Ground-state phase diagram of the Ising model on the pyrochlore lattice

The infinite pyrochlore lattice has sites (0,0,0), (1,1,0), (1,0,1), (0,1,1), repeated with periods (2,2,0), (2,0,2) and (0,2,2), with metric R² = x² + y² + z². Each site has a spin σ = ±1, and H = Σ J σᵢσⱼ, counting each pair once, with couplings labelled by symmetry class.

class | R² | example | pairs per site
1 | 2 | (0,0,0) to (1,1,0) | 3
3 | 8 | (0,0,0) to (−2,2,0), no site at its midpoint | 3

Bound the ground-state energy per site, E₀, for all real J₁ and J₃.

With spatial averages C = ⟨σᵢσⱼ⟩, the energy per site is E = 3J₁C₁ + 3J₃C₃. An inequality that holds in every state of a small cluster can be averaged over all the cluster's symmetry images. That makes it a linear constraint on these moments in any configuration, periodic or not. Below, a, b, c, … are the values on a cluster's sites, in order, and brackets give the classes of their pairs.

On the equilateral triangle a (0,0,0), b (−2,2,0), c (−2,0,2) [all pairs in class 3], ⟨(a+b+c)²⟩ = 3 + 6C₃ ≥ 1, as the sum is odd, so L₁ = 1 + 3C₃ ≥ 0.
On the equilateral triangle a (0,0,0), b (1,1,0), c (1,0,1) [all pairs in class 1], (a+b+c)² ≥ 1 gives L₂ = 1 + 3C₁ ≥ 0.
On (−1,−1,0), (0,0,0), (1,0,1) [ab, bc in class 1; ac in a further class 2, with R² = 6], (a−b+c)² ≥ 1 gives 1 − 2C₁ + C₂ ≥ 0. On a (0,0,0), b (−3,1,0), c (−2,2,0), d (0,1,1), e (−2,0,2) [ad, bc in 1; be, cd, de in 2; ac, ae, ce in 3; ab, bd in a further class 4, with R² = 10], ⟨(a−b+c−d+e)²⟩ = 5 − 4C₁ + 6C₃ − 6C₂ ≥ 1, so 2 − 2C₁ + 3C₃ − 3C₂ ≥ 0. Adding these two with weights 3 and 1 cancels C₂ and leaves L₃ = 5 − 8C₁ + 3C₃ ≥ 0.

These, with the obvious 1 − C₃ ≥ 0, enclose a polygon with 4 vertices. As E is linear, its least value at a vertex bounds E₀ from below.

vertex | k with Lₖ = 0 | C₁ | C₃ | E
I | 3 | 1 | 1 | 3J₁ + 3J₃
II | 2 | −1/3 | 1 | 3J₃ − J₁
III | 1, 2 | −1/3 | −1/3 | −J₁ − J₃
IV | 1, 3 | 1/2 | −1/3 | (3J₁ − 2J₃)/2

Periodic structures realize these:
I: σ = +1 everywhere.
II: σ = −1 only where x ≡ 0 mod 2 (4-site cell).
III: σ = −1 only where 2x + y ≡ 0, 1 mod 4 (8-site cell).
IV: σ = −1 only at (0,0,0), (1,1,0), (2,2,0), (3,3,0), (1,0,1), (0,1,1), (3,2,1), (0,3,3), with periods (2,0,2), (2,4,−2), (−2,4,2) (16-site cell).

As all 4 are realized, the bound is always exact. A realized vertex is a ground state wherever no adjacent vertex (in brackets) is lower:
I: J₁ ≤ 0 (II), 3J₁ + 8J₃ ≤ 0 (IV).
II: J₁ ≥ 0 (I), J₃ ≤ 0 (III).
III: J₃ ≥ 0 (II), J₁ ≥ 0 (IV).
IV: 3J₁ + 8J₃ ≥ 0 (I), J₁ ≤ 0 (III).

The last table starts from the box in which each moment has its own range, and admits the Lₖ by cluster size. It counts the region's vertices and those that a structure realizes. The searches whose results were kept took 0.7 s.

inequalities | vertices | realized | relative area
none | 4 | 1 | 2.77
up to 3 sites | 4 | 3 | 1.23
up to 5 sites | 4 | 4 | 1.00